Completing the square for a Morse-like well

(a) A particle on the line has H = −d²/dx² + V with V = 4e^(−3x) − (1/4)e^(−2x) − 6e^(−x) (ħ²/2m = 1). E₀ is its lowest energy. Bound E₀ from below by factorizing H, and from above by a trial state.
(b) As in (a), with V = 4e^(−3x) − e^(−2x) − 6e^(−x).
(c) As in (a), with V = 4e^(−3x) − 4e^(−2x) − 6e^(−x).

Bounds are rounded outwards (lower ones down, upper ones up). Gaps, and the percentages by which bounds miss, come from the rounded numbers as printed.

(a) Put y = e^(−x) > 0, so that y′ = −y and V = 4y³ − y²/4 − 6y.

For real W(x), integrating ‖ψ′ + Wψ‖² by parts gives H = A†A + U, with A = d/dx + W and U = V + W′ − W². As A†A ≥ 0, E₀ ≥ inf U, and a number lies under U if the difference can be written with no negative term.

With W = ay, U = 4y³ − (a² + 1/4)y² − (a + 6)y, and inf U is largest near a = −0.687. For W = −y,
  W′ = y and W² = y²
  U = 4y³ − 5y²/4 − 5y
  U + 14/5 = 4y³ − 5y²/4 − 5y + 14/5 = (y − 3/4)²(4y + 51/11) + (5/44)(y − 13/10)² ≥ 0
so E₀ ≥ −14/5 = −2.8.

With W = by + a, U = 4y³ − (b² + 1/4)y² − (2ab + b + 6)y − a², and inf U is largest near a = 1.22 and b = −2.36. For W = 6/5 − 12y/5,
  W′ = 12y/5 and W² = 144y²/25 − 144y/25 + 36/25
  U = 4y³ − 601y²/100 + 54y/25 − 36/25
  U + 31/20 = 4y³ − 601y²/100 + 54y/25 + 11/100 = 4y(y − 4/5)² + (39/100)(y − 20/39)² + 29/3900 ≥ 0
so E₀ ≥ −31/20 = −1.55.

Upper bound. The mean energy of any trial state is at least E₀. Take ψ = φ = y^(5/4) e^(−11y/4), so that ψ′/φ = 11y/4 − 5/4. Averaging over the normalized φ², ⟨yⁿ⁺¹⟩/⟨yⁿ⟩ = (2n + 5)/11, so ⟨y⟩ = 5/11, ⟨y²⟩ = 35/121 and ⟨y³⟩ = 315/1331. Then
  kinetic = ⟨121y²/16 − 55y/8 + 25/16⟩ = 35/16 − 25/8 + 25/16 = 5/8
  potential = ⟨4y³ − y²/4 − 6y⟩ = 1260/1331 − 35/484 − 30/11 = −9865/5324
and E₀ ≤ 5/8 − 9865/5324 < −1.227.

So −1.550 ≤ E₀ ≤ −1.227, a gap of 26% of the binding energy. Numerically (uncertified) E₀ ≈ −1.2381. On the same scale the lower bounds −2.800 and −1.550 miss it by 126% and 25%, and the upper by 0.90%. In the numerical state, and for the last W, ⟨A†A⟩ makes up 8% of E₀ + 31/20 and ⟨U + 31/20⟩ the other 92%.

(b) Put y = e^(−x) > 0, so that y′ = −y and V = 4y³ − y² − 6y.

With W = ay, U = 4y³ − (a² + 1)y² − (a + 6)y, and inf U is largest near a = −0.629. For W = −y,
  W′ = y and W² = y²
  U = 4y³ − 2y² − 5y
  U + 13/4 = 4y³ − 2y² − 5y + 13/4 = (y − 5/6)²(4y + 14/3) + 1/108 ≥ 0
so E₀ ≥ −13/4 = −3.25.

With W = by + a, U = 4y³ − (b² + 1)y² − (2ab + b + 6)y − a², and inf U is largest near a = 1.34 and b = −2.32. For W = 4/3 − 7y/3,
  W′ = 7y/3 and W² = 49y²/9 − 56y/9 + 16/9
  U = 4y³ − 58y²/9 + 23y/9 − 16/9
  U + 11/6 = 4y³ − 58y²/9 + 23y/9 + 1/18 = 4y(y − 5/6)² + (2/9)(y − 1/2)² ≥ 0
so E₀ ≥ −11/6 > −1.8334.

Upper bound. Take ψ = φ = y^(3/2) e^(−11y/4), so that ψ′/φ = 11y/4 − 3/2. Averaging over the normalized φ², ⟨yⁿ⁺¹⟩/⟨yⁿ⟩ = 2(n + 3)/11, so ⟨y⟩ = 6/11, ⟨y²⟩ = 48/121 and ⟨y³⟩ = 480/1331. Then
  kinetic = ⟨121y²/16 − 33y/4 + 9/4⟩ = 3 − 9/2 + 9/4 = 3/4
  potential = ⟨4y³ − y² − 6y⟩ = 1920/1331 − 48/121 − 36/11 = −2964/1331
and E₀ ≤ 3/4 − 2964/1331 = −7863/5324 < −1.4768.

A more flexible state does better. Take ψ = (1 + 10y/3)φ with φ = y^(7/6) e^(−10y/3), so that ψ′/φ = 100y²/9 − 35y/9 − 7/6. Averaging over the normalized φ², ⟨yⁿ⁺¹⟩/⟨yⁿ⟩ = (3n + 7)/20, so ⟨y⟩ = 7/20, ⟨y²⟩ = 7/40, ⟨y³⟩ = 91/800, ⟨y⁴⟩ = 91/1000 and ⟨y⁵⟩ = 1729/20000. Then
  norm = ⟨100y²/9 + 20y/3 + 1⟩ = 35/18 + 7/3 + 1 = 95/18
  kinetic = ⟨10000y⁴/81 − 7000y³/81 − 875y²/81 + 245y/27 + 49/36⟩ = 910/81 − 3185/324 − 1225/648 + 343/108 + 49/36 = 875/216
  potential = ⟨400y⁵/9 + 140y⁴/9 − 208y³/3 − 41y² − 6y⟩ = 1729/450 + 637/450 − 1183/150 − 287/40 − 21/10 = −21427/1800
and E₀ ≤ (875/216 − 21427/1800)/(95/18) < −1.4879.

So −1.8334 ≤ E₀ ≤ −1.4879, a gap of 23% of the binding energy. Numerically (uncertified) E₀ ≈ −1.49130. On the same scale the lower bounds −3.2500 and −1.8334 miss it by 118% and 23%, and the upper bounds −1.4768 and −1.4879 by 0.97% and 0.23%. In the numerical state, and for the last W, ⟨A†A⟩ makes up 11% of E₀ + 11/6 and ⟨U + 11/6⟩ the other 89%.

(c) Put y = e^(−x) > 0, so that y′ = −y and V = 4y³ − 4y² − 6y.

With W = ay, U = 4y³ − (a² + 4)y² − (a + 6)y, and inf U is largest near a = −0.448. For W = −y/2,
  W′ = y/2 and W² = y²/4
  U = 4y³ − 17y²/4 − 11y/2
  U + 47/8 = 4y³ − 17y²/4 − 11y/2 + 47/8 = (y − 9/8)²(4y + 15/4) + (y − 17/16)² ≥ 0
so E₀ ≥ −47/8 = −5.875.

With W = by + a, U = 4y³ − (b² + 4)y² − (2ab + b + 6)y − a², and inf U is largest near a = 1.97 and b = −2.22. For W = 15/8 − 17y/8,
  W′ = 17y/8 and W² = 289y²/64 − 255y/32 + 225/64
  U = 4y³ − 545y²/64 + 131y/32 − 225/64
  U + 4 = 4y³ − 545y²/64 + 131y/32 + 31/64 = 4y(y − 9/8)² + (31/64)(y − 1)² ≥ 0
so E₀ ≥ −4.

Upper bound. Take ψ = φ = y^(5/2) e^(−3y), so that ψ′/φ = 3y − 5/2. Averaging over the normalized φ², ⟨yⁿ⁺¹⟩/⟨yⁿ⟩ = (n + 5)/6, so ⟨y⟩ = 5/6, ⟨y²⟩ = 5/6 and ⟨y³⟩ = 35/36. Then
  kinetic = ⟨9y² − 15y + 25/4⟩ = 15/2 − 25/2 + 25/4 = 5/4
  potential = ⟨4y³ − 4y² − 6y⟩ = 35/9 − 10/3 − 5 = −40/9
and E₀ ≤ 5/4 − 40/9 = −115/36 < −3.194.

So −4.000 ≤ E₀ ≤ −3.194, a gap of 28% of the zero-point energy (2.90). Numerically (uncertified) E₀ ≈ −3.2153. On the same scale the lower bounds −5.875 and −4.000 miss it by 92% and 27%, and the upper by 0.73%. In the numerical state, and for the last W, ⟨A†A⟩ makes up 14% of E₀ + 4 and ⟨U + 4⟩ the other 86%.